A sum of squares for a cluster–Ising model on a triangle

Each site has a spin ½ with Pauli matrices X, Y, Z, and a string is a product of these. Enclose the lowest eigenvalue E₀ of
  (a) H = −X₁Z₂Z₃ − Z₁X₂Z₃ − Z₁Z₂X₃ + 2X₁X₂ + 2X₁X₃ + 2X₂X₃
  (b) H = −X₁Z₂Z₃ − Z₁X₂Z₃ − Z₁Z₂X₃ + X₁X₂ + X₁X₃ + X₂X₃
  (c) H = −2X₁Z₂Z₃ − 2Z₁X₂Z₃ − 2Z₁Z₂X₃ + X₁X₂ + X₁X₃ + X₂X₃
  (d) H = −X₁Z₂Z₃ − Z₁X₂Z₃ − Z₁Z₂X₃ − Z₁Z₂ − Z₁Z₃ − Z₂Z₃

Bounds are rounded outwards (lower ones down, upper ones up). Percentages come from the rounded numbers as printed.

(a) Giving each term its own lowest eigenvalue, E₀ ≥ −9. The aim is to write the energy as a constant plus squares A†A, whose means cannot be negative. H is unchanged by the site permutations (1 2 3) and (1 2). Average the ground state over the group that these generate, and write ≃ between operators that then have equal means. Then H ≃ −3Z₁Z₂X₃ + 6X₁X₂. In A†A, two strings with real coefficients leave a cross term only if they commute, and a relative factor i reverses that. Take
  A₁ = 5Z₁Z₂X₃ + 3X₂X₃ + 3iY₁Z₂ + 11iZ₁Y₂ − 2iY₁X₂Z₃ − 6Z₂Z₃ + Y₁Y₃ − 2Y₁Y₂X₃
    A₁†A₁ = 209 + 74X₁X₃ + 126X₂X₃ − 42X₁Y₂Y₃ + 54X₁Z₂Z₃ + 86X₁X₂ + 18Y₁Y₂X₃ − 66Z₁Z₂X₃ − 12Y₁Y₃ + 36Y₂Y₃ − 132Z₁X₂Z₃ − 24Y₁Y₂ + 24Y₁X₂Y₃ ≃ 209 + 286X₁X₂ − 144Z₁Z₂X₃
Let W = A₁†A₁, and compare it with the energy term by term:
operator | coefficient in W | in 48H
Z₁Z₂X₃ | −144 | −144
X₁X₂ | 286 | 288
1 | 209 | 0
So 48H ≃ W − 209 + 2X₁X₂. As ⟨W⟩ ≥ 0 and no string's mean exceeds 1 in size, E₀ ≥ (−209 − 2)/48 = −211/48 ≥ −4.3959.

For an upper bound, take the state (unnormalized, with Z = 1 on ↑):
  2|↑↑↑⟩ + |↑↑↓⟩ + |↑↓↑⟩ − |↑↓↓⟩ + |↓↑↑⟩ − |↓↑↓⟩ − |↓↓↑⟩ − 2|↓↓↓⟩ on sites 1, 2 and 3, with ⟨X₁X₂⟩ = ⟨X₁X₃⟩ = ⟨X₂X₃⟩ = −2/7, ⟨X₁Z₂Z₃⟩ = ⟨Z₁X₂Z₃⟩ = ⟨Z₁Z₂X₃⟩ = 6/7
This gives ⟨H⟩ = −6/7 − 6/7 − 6/7 + 2·(−2/7) + 2·(−2/7) + 2·(−2/7) = −30/7 ≤ −4.2857.

Hence −4.3959 ≤ E₀ ≤ −4.2857, a gap of 2.6% of the trial energy's depth below the spectrum's mean (at 0). Numerically (uncertified) E₀ ≈ −4.2915, so the lower bound has 95% of the slack.

(b) Term by term, E₀ ≥ −6. Average as before. Then H ≃ −3Z₁Z₂X₃ + 3X₁X₂. Take
  A₁ = 3Z₁X₂Z₃ + 2iY₁Z₃ + 6iZ₁Y₃ − 6Z₂Z₃
    A₁†A₁ = 85 + 12X₁X₂ + 36X₂X₃ + 24X₁X₃ − 72Z₁Z₂X₃ ≃ 85 + 72X₁X₂ − 72Z₁Z₂X₃
Let W = A₁†A₁:
operator | in W | in 24H
Z₁Z₂X₃ | −72 | −72
X₁X₂ | 72 | 72
1 | 85 | 0
So 24H ≃ W − 85. As ⟨W⟩ ≥ 0, E₀ ≥ −85/24 ≥ −3.5417.

For an upper bound, take the state:
  5|↑↑↑⟩ + 3|↑↑↓⟩ + 3|↑↓↑⟩ − 3|↑↓↓⟩ + 3|↓↑↑⟩ − 3|↓↑↓⟩ − 3|↓↓↑⟩ − 5|↓↓↓⟩ on sites 1, 2 and 3, with ⟨X₁X₂⟩ = ⟨X₁X₃⟩ = ⟨X₂X₃⟩ = −3/13, ⟨X₁Z₂Z₃⟩ = ⟨Z₁X₂Z₃⟩ = ⟨Z₁Z₂X₃⟩ = 12/13
This gives ⟨H⟩ = −12/13 − 12/13 − 12/13 − 3/13 − 3/13 − 3/13 = −45/13 ≤ −3.4615.

Hence −3.5417 ≤ E₀ ≤ −3.4615, a gap of 2.3% of the trial energy's depth below the spectrum's mean (at 0). Numerically E₀ ≈ −3.4641, so the lower bound has 97% of the slack.

(c) Term by term, E₀ ≥ −9. Average as before. Then H ≃ −6Z₁Z₂X₃ + 3X₁X₂. Take
  A₁ = X₁Z₂Z₃ + 4X₁X₂ + 4iY₂Z₃ − X₁Y₂Y₃
    A₁†A₁ = 34 + 8X₁X₂ + 2X₂X₃ − 32X₁Z₂Z₃ + 8X₁X₃ ≃ 34 + 18X₁X₂ − 32Z₁Z₂X₃
Let W = A₁†A₁:
operator | in W | in 6H
Z₁Z₂X₃ | −32 | −36
X₁X₂ | 18 | 18
1 | 34 | 0
So 6H ≃ W − 34 − 4Z₁Z₂X₃. Thus E₀ ≥ (−34 − 4)/6 = −19/3 ≥ −6.3334.

For an upper bound, take the state:
  3|↑↑↑⟩ + 2|↑↑↓⟩ + 2|↑↓↑⟩ − 2|↑↓↓⟩ + 2|↓↑↑⟩ − 2|↓↑↓⟩ − 2|↓↓↑⟩ − 3|↓↓↓⟩ on sites 1, 2 and 3, with ⟨X₁X₂⟩ = ⟨X₁X₃⟩ = ⟨X₂X₃⟩ = −4/21, ⟨X₁Z₂Z₃⟩ = ⟨Z₁X₂Z₃⟩ = ⟨Z₁Z₂X₃⟩ = 20/21
This gives ⟨H⟩ = −2·(20/21) − 2·(20/21) − 2·(20/21) − 4/21 − 4/21 − 4/21 = −44/7 ≤ −6.2857.

Hence −6.3334 ≤ E₀ ≤ −6.2857, a gap of 0.76% of the trial energy's depth below the spectrum's mean (at 0). Numerically E₀ ≈ −6.2915, so the lower bound has 88% of the slack.

(d) Term by term, E₀ ≥ −6. Average as before. Then H ≃ −3Z₁Z₂X₃ − 3Z₁Z₂. Take
  A₁ = 2X₂ − 3X₃ + 5iZ₁Y₂X₃ − 6iZ₁X₂Y₃ + Y₁Y₃
    A₁†A₁ = 75 − 12X₂X₃ − 20Z₁Z₂X₃ + 4Y₁X₂Y₃ − 36Z₁X₂Z₃ − 60Z₂Z₃ + 12X₁X₂ ≃ 75 − 56Z₁Z₂X₃ + 4Y₁Y₂X₃ − 60Z₁Z₂
Let W = A₁†A₁:
operator | in W | in 20H
Z₁Z₂X₃ | −56 | −60
Z₁Z₂ | −60 | −60
Y₁Y₂X₃ | 4 | 0
1 | 75 | 0
So 20H ≃ W − 75 − 4Z₁Z₂X₃ − 4Y₁Y₂X₃. Thus E₀ ≥ (−75 − 4 − 4)/20 = −4.15.

For an upper bound, take the state:
  3|↑↑↑⟩ + |↑↑↓⟩ + |↑↓↑⟩ − |↑↓↓⟩ + |↓↑↑⟩ − |↓↑↓⟩ − |↓↓↑⟩ − 3|↓↓↓⟩ on sites 1, 2 and 3, with ⟨Z₁Z₂⟩ = ⟨Z₁Z₃⟩ = ⟨Z₂Z₃⟩ = ⟨X₁Z₂Z₃⟩ = ⟨Z₁X₂Z₃⟩ = ⟨Z₁Z₂X₃⟩ = 2/3
This gives ⟨H⟩ = −2/3 − 2/3 − 2/3 − 2/3 − 2/3 − 2/3 = −4.

Hence −4.15 ≤ E₀ ≤ −4, a gap of 3.8% of the trial energy's depth below the spectrum's mean (at 0). Numerically E₀ ≈ −4.0000, so the lower bound has all of the slack.